Density-matrix bounds for protonated hydrogen cyanide (HCNH⁺) as N–C–H1 bends, (4e, 4o)

The model geometry is linear, with these bond lengths in Å: C–N 1.14; C–H1 1.10; N–H2 1.02. From there the angle N–C–H1 is set to θ = 90°, 105°, 120°, 135°, 150°, 165° and 180°, the two arms turning rigidly. At each point H is the Coulomb Hamiltonian of 4 electrons in the 4 natural orbitals of a ¹A′ CASSCF/def2-SVP solution, with 5 inner orbitals (5 a′) kept full. This finite model is defined by its integrals in double precision, and its lower bounds say nothing about the continuum.

Orbitals at 165° (Cs labels; main atomic weights):
1 (a″): π(C–N); N 2p 61%, C 2p 38%
2 (a′): in-plane π(C–N); N 2p 60%, C 2p 37%
3 (a′): in-plane π*(C–N); C 2p 58%, N 2p 38%
4 (a″): π*(C–N); C 2p 60%, N 2p 38%

E(θ) is H's lowest singlet eigenvalue, in millihartree (mEh) from −93.083 hartree. The correlation energy will mean its depth below the restricted Hartree–Fock solution of H that is reached from Φ, the closed-shell determinant of these orbitals with most weight in that state. How do the lower bounds hold up along this path, and do MP2 or coupled cluster fall below them?

Energy bounds are rounded outwards (lower ones down, upper ones up), and MP2, CCSD and CCSD(T) energies towards E. The bounds' gaps, and the percentages that follow, come from the printed numbers.

⟨H⟩ is linear in the one- and two-electron density matrices (the moments), so its minimum under conditions that every state obeys is a lower bound, here certified in interval arithmetic. The minimizing moments are called the optimum. With annihilators a, occupations n = a†a and their total N, ⟨B†B⟩ ≥ 0 for any linear combination B of monomials aa (D), a†a† (Q) or a†a (G). For aaa (T1) or a†aa (T2), the three-electron terms cancel in ⟨B†B + BB†⟩ ≥ 0. The moments are spin-invariant, and obey the sum rules ⟨X(N − 4)⟩ = ⟨XS_z⟩ = 0 for X = 1 or a†a.

Full CI gives the trial state Ψ (¹A′), which is numerically exact, so the gaps below are the lower bounds' own slack.
θ | natural occupations | weight of Φ | correlation energy | E ≤
90° | 1.94 1.90 0.10 0.06 | 0.92 | 92.2 | 20.074
105° | 1.94 1.90 0.10 0.06 | 0.92 | 96.0 | −13.396
120° | 1.94 1.91 0.09 0.06 | 0.93 | 94.2 | −40.863
135° | 1.94 1.92 0.08 0.06 | 0.93 | 90.5 | −61.547
150° | 1.94 1.93 0.07 0.06 | 0.94 | 86.7 | −75.684
165° | 1.94 1.94 0.06 0.06 | 0.94 | 83.9 | −83.736
180° | 1.94 1.94 0.06 0.06 | 0.94 | 82.9 | −86.300

Lower bounds, with each gap as a share of the correlation energy:
θ | DQ | DQG | DQG+T1 | DQG+T1+T2
90° | −220 (260%) | 16.09 (4.3%) | 18.079 (2.2%) | 19.397 (0.73%)
105° | −261 (258%) | −17.33 (4.1%) | −15.60 (2.3%) | −14.195 (0.83%)
120° | −285 (259%) | −44.48 (3.8%) | −43.11 (2.4%) | −41.718 (0.91%)
135° | −299 (262%) | −64.80 (3.6%) | −63.73 (2.4%) | −62.408 (0.95%)
150° | −306 (266%) | −78.62 (3.4%) | −77.78 (2.4%) | −76.525 (0.97%)
165° | −309 (268%) | −86.46 (3.2%) | −85.77 (2.4%) | −84.552 (0.97%)
180° | −310 (270%) | −88.95 (3.2%) | −88.31 (2.4%) | −87.102 (0.97%)
mean seconds | 0.03 | 0.06 | 0.07 | 0.2

Next is the DQG optimum, uncertified. An eigenvalue is the least value of a condition's mean square over B with coefficients of norm 1 (– if above −10⁻⁵).
θ | DQG gap | largest difference from Ψ's occupations | T1 eigenvalue | T2 eigenvalue | gap closed by T1
90° | 3.984 | 0.0096 | −0.0088 | −0.013 | 50%
105° | 3.934 | 0.0096 | −0.0059 | −0.0094 | 44%
120° | 3.617 | 0.0086 | −0.0037 | −0.0062 | 38%
135° | 3.253 | 0.0073 | −0.0024 | −0.0044 | 33%
150° | 2.936 | 0.0062 | −0.0016 | −0.0031 | 29%
165° | 2.724 | 0.0054 | −0.0012 | −0.0023 | 25%
180° | 2.65 | 0.0051 | −0.0011 | −0.0021 | 24%

At 90°, where the DQG gap is largest in mEh, Ψ has the leading weights |2200⟩ 0.922, |2020⟩ 0.036, |1111⟩ 0.024 (digits are occupations of that point's natural orbitals, in order). The DQG optimum violates T1, for example on orbitals 1 [π(C–N)], 2 [in-plane π(C–N)], 3 [in-plane π*(C–N)] and 4 [π*(C–N)]. Take B₁ = a₃↓a₂↑a₁↑ and B₂ = a₄↑a₁↓a₁↑ (braces are anticommutators).
rounded mean of | Ψ | DQG
{B₁†, B₁} = n₁↑n₂↑n₃↓ + (1−n₁↑)(1−n₂↑)(1−n₃↓) = 1 − n₁↑ − n₂↑ − n₃↓ + n₁↑n₂↑ + n₁↑n₃↓ + n₂↑n₃↓ | 0.0050 | 0.0037
{B₂†, B₂} = n₁↑n₁↓n₄↑ + (1−n₁↑)(1−n₁↓)(1−n₄↑) | 0.0016 | −0.0008
{B₁†, B₂} = [n₁↑ + (1−n₁↑)]a†₂↑a†₃↓a₄↑a₁↓ = a†₂↑a†₃↓a₄↑a₁↓ | 0.0028 | 0.0054
The last column's −0.0008 for B₂ is already impossible, and the cross term makes it worse. For B = B₁ − B₂, ⟨B†B + BB†⟩ = 0.0037 − 0.0008 − 2×0.0054 = −0.0079, against 0.0010 in Ψ. Alone, this 2×2 block gives E ≥ 16.45, closing 9.0% of the gap.

At 165°, Ψ has the leading weights |2200⟩ 0.941, |1111⟩ 0.022, |2020⟩ 0.018. The DQG optimum violates T1, for example on orbitals 1 [π(C–N)], 2 [in-plane π(C–N)], 3 [in-plane π*(C–N)] and 4 [π*(C–N)]. Take B₁ = a₄↑a₂↓a₂↑ and B₂ = a₃↓a₂↑a₁↑.
rounded mean of | Ψ | DQG
{B₁†, B₁} = n₂↑n₂↓n₄↑ + (1−n₂↑)(1−n₂↓)(1−n₄↑) = 1 − n₂↑ − n₂↓ − n₄↑ + n₂↑n₂↓ + n₂↑n₄↑ + n₂↓n₄↑ | 0.0342 | 0.0384
{B₂†, B₂} = n₁↑n₂↑n₃↓ + (1−n₁↑)(1−n₂↑)(1−n₃↓) | 0.0066 | 0.0061
{B₁†, B₂} = −[n₂↑ + (1−n₂↑)]a†₂↓a†₄↑a₃↓a₁↑ = −a†₂↓a†₄↑a₃↓a₁↑ | −0.0149 | −0.0164
In the last column the cross term's size exceeds the Cauchy–Schwarz limit √(0.0384×0.0061) = 0.0153. For B = B₁ + 2B₂, ⟨B†B + BB†⟩ = 0.0384 + 4×0.0061 − 4×0.0164 = −0.0028, against 0.0010 in Ψ. Alone, this 2×2 block gives E ≥ −86.12, closing 12% of the gap.

That optimum also violates T2, for example on orbitals 1 [π(C–N)], 2 [in-plane π(C–N)], 3 [in-plane π*(C–N)] and 4 [π*(C–N)]. Take B₁ = a†₄↓a₃↓a₃↑ and B₂ = a†₁↓a₃↓a₂↑.
rounded mean of | Ψ | DQG
{B₁†, B₁} = n₃↑n₃↓(1−n₄↓) + (1−n₃↑)(1−n₃↓)n₄↓ = n₄↓ + n₃↑n₃↓ − n₃↑n₄↓ − n₃↓n₄↓ | 0.0348 | 0.0384
{B₂†, B₂} = (1−n₁↓)n₂↑n₃↓ + n₁↓(1−n₂↑)(1−n₃↓) | 0.0072 | 0.0061
{B₁†, B₂} = [n₃↓ + (1−n₃↓)]a†₁↓a†₃↑a₄↓a₂↑ = a†₁↓a†₃↑a₄↓a₂↑ | 0.0149 | 0.0164
In the last column the cross term's size exceeds the Cauchy–Schwarz limit √(0.0384×0.0061) = 0.0153. For B = B₁ − 2B₂, ⟨B†B + BB†⟩ = 0.0384 + 4×0.0061 − 4×0.0164 = −0.0028, against 0.0040 in Ψ. Alone, this 2×2 block gives E ≥ −86.39, closing 2.6% of the gap.

At 180°, Ψ has the leading weights |2200⟩ 0.943, |1111⟩ 0.022, |0220⟩ 0.016. The DQG optimum violates T2, for example on orbitals 1, 2 [π(C–N)] and 3, 4 [π*(C–N)]. Take B₁ = a†₄↓a₃↑a₂↑ and B₂ = a†₂↓a₂↑a₁↑.
rounded mean of | Ψ | DQG
{B₁†, B₁} = n₂↑n₃↑(1−n₄↓) + (1−n₂↑)(1−n₃↑)n₄↓ = n₄↓ + n₂↑n₃↑ − n₂↑n₄↓ − n₃↑n₄↓ | 0.0330 | 0.0370
{B₂†, B₂} = n₁↑n₂↑(1−n₂↓) + (1−n₁↑)(1−n₂↑)n₂↓ | 0.0068 | 0.0064
{B₁†, B₂} = −[n₂↑ + (1−n₂↑)]a†₂↓a†₃↑a₄↓a₁↑ = −a†₂↓a†₃↑a₄↓a₁↑ | 0.0149 | 0.0163
In the last column the cross term's size exceeds the Cauchy–Schwarz limit √(0.0370×0.0064) = 0.0154. For B = B₁ − 2B₂, ⟨B†B + BB†⟩ = 0.0370 + 4×0.0064 − 4×0.0163 = −0.0026, against 0.0006 in Ψ. Alone, this 2×2 block, the better of two tried, gives E ≥ −88.62, closing 12% of the gap.

MP2, CCSD (iterated from the CISD amplitudes) and CCSD(T) are floating-point values for the same H, on the restricted Hartree–Fock solution that Φ relaxes to.
θ | HOMO–LUMO gap (hartree) | MP2 | CCSD | CCSD(T)
90° | 0.69 | 39.6 | 21.56 | 21.07
105° | 0.70 | 4.8 | −11.94 | −12.35
120° | 0.73 | −24.5 | −39.44 | −39.86
135° | 0.77 | −46.6 | −60.18 | −60.63
150° | 0.81 | −61.9 | −74.39 | −74.85
165° | 0.84 | −70.8 | −82.51 | −82.95
180° | 0.86 | −73.8 | −85.10 | −85.53
All the values shown lie above the upper bounds, and so above E.

One point's lower bound and another's upper bound enclose E(90°) − E(180°), which the trial energies put at 106.374.
conditions | at least | at most | width over that
DQG | 16.09 − (−86.300) = 102.39 | 20.074 − (−88.95) = 109.024 | 6.2%
DQG+T1 | 18.079 − (−86.300) = 104.379 | 20.074 − (−88.31) = 108.384 | 3.8%
DQG+T1+T2 | 19.397 − (−86.300) = 105.697 | 20.074 − (−87.102) = 107.176 | 1.4%
DQG+T1 proves that 180° is the lowest of these points in this orbital space, whereas DQG cannot rule out 165°.